Certifying the spin gap of [16]annulene in the Hubbard model

The molecule is C₁₆H₁₆, with the SMILES C1=CC=CC=CC=CC=CC=CC=CC=C1. Its 16 carbons, numbered in that order, have one π orbital each, and the 16 bonds are 1–2–…–16 and 1–16. The Hamiltonian is H = −t Σ hᵢⱼ + U Σ nᵢ↑nᵢ↓, where hᵢⱼ = Σσ (c†ᵢσ cⱼσ + h.c.) hops along a bond. Here t = 1 and U = 2, so energies are in units of t.

For 16 π electrons in this finite lattice model, E(M) is the lowest energy with Sᶻ = M, that is, with total spin at least M. Is the ground state a singlet, and by what margin?

Bounds are rounded outwards (lower ones down, upper ones up). Gaps and ratios come from the rounded numbers.

The Hückel levels are ±2, ±1.848 (twice), ±1.414 (twice), ±0.765 (twice) and 0 (twice), so 16 free electrons leave an open shell, with two in the two orbitals at 0. That level is spanned by |1⟩ − |3⟩ + |5⟩ − |7⟩ + |9⟩ − |11⟩ + |13⟩ − |15⟩ and |2⟩ − |4⟩ + |6⟩ − |8⟩ + |10⟩ − |12⟩ + |14⟩ − |16⟩, which share no atom. Atoms 1, 3, 5, 7, 9, 11, 13 and 15 form one sublattice, against eight in the other, so Lieb's theorem gives S = 0, but not the size of the gap.

Free electrons have −20.11 at M = 0 and −20.11 at M = 1. With the interaction, matrix-product states of bond dimension 200 give E(0) ≤ −13.456 and E(1) ≤ −13.323.

The trial states suggest Δ = E(1) − E(0) ≈ 0.133, but a positive lower bound on Δ needs a lower bound on E(1) above −13.456. We minimize ⟨H⟩ over moments for which ⟨A†B⟩ is a positive semidefinite matrix, and verify the dual solution in interval arithmetic. The sector enters as ⟨A†Z⟩ = 0 for Z = Σnᵢ − 16 and, for M = 1, the total Sᶻ − 1. Moments are averaged over particle–hole conjugation and the 32 permutations of the atoms that preserve H. Rung 0 draws A and B from 1, cᵢσ, nᵢ, nᵢ↑nᵢ↓, cᵢ↑cᵢ↓ and the spins Sᵢ, and each later rung adds a family, all together with adjoints, spin-rotated images and i ↔ j.

rung | added | moments | seconds | E(0) ≥ | E(1) ≥ | Δ ≥ | Δ ≤
0 | – | 37 and 58 | 0.2 | −20.110 | −20.110 | −6.654 | 6.787
1 | nᵢ↓cᵢ↑ on the 16 atoms | 45 and 74 | 0.2 | −14.437 | −14.114 | −0.658 | 1.114
2 | Sᶻᵢcⱼ↑ + S⁻ᵢcⱼ↓ on the 16 bonds | 70 and 126 | 0.5 | −13.944 | −13.760 | −0.304 | 0.621
3 | Sᶻᵢcₖ↑ + S⁻ᵢcₖ↓ on the 16 pairs i, k two bonds apart | 110 and 207 | 1.1 | −13.872 | −13.667 | −0.211 | 0.549
4 | nᵢcⱼ↑ on the 16 bonds | 160 and 310 | 2.9 | −13.851 | −13.636 | −0.180 | 0.528
5 | c†ᵢσ cⱼσ′ and cᵢσ cⱼσ′ on the 16 bonds | 209 and 404 | 4.6 | −13.834 | −13.622 | −0.166 | 0.511
6 | c†ⱼ↓cᵢ↑cᵢ↓ on the 16 bonds | 271 and 531 | 6.8 | −13.774 | −13.547 | −0.091 | 0.451

No rung proves Δ > 0: the last leaves 0.224 between the bounds on E(1), which is 1.7 times the expected gap. The differences of each rung's two lower bounds, 0.323, 0.184, 0.205, 0.215, 0.212 and 0.227 from rung 1 on, are only estimates. At rung 6, a rotation-invariant mixture with only ⟨S²⟩ ≥ 2 has 271 moments and gives E(1) ≥ −13.745, a loss of 0.198.

Some uncertified moments at rung 6, beside the symmetry-averaged trial states', are:

moment | M = 0, optimum | M = 0, trial | M = 1, optimum | M = 1, trial
⟨Sᶻ₁⟩ | 0.000 | 0.000 | 0.062 | 0.062
⟨h₁₂⟩ | 1.184 | 1.179 | 1.173 | 1.183

For other values of U the first rungs give these lower bounds on Δ.

U | E(0) ≤ | E(1) ≤ | difference | rung 1 | rung 2 | rung 3 | rung 4 | rung 5 | rung 6
1 | −16.449 | −16.418 | 0.031 | −0.244 | −0.142 | −0.096 | −0.079 | −0.074 | −0.044
4 | −9.206 | −9.003 | 0.203 | −1.287 | −0.616 | −0.409 | −0.380 | −0.365 | −0.241
8 | −5.263 | −5.137 | 0.126 | −1.283 | −0.646 | −0.353 | −0.339 | −0.333 | −0.236
16 | −2.744 | −2.677 | 0.067 | −0.778 | −0.410 | −0.177 | −0.172 | −0.171 | −0.140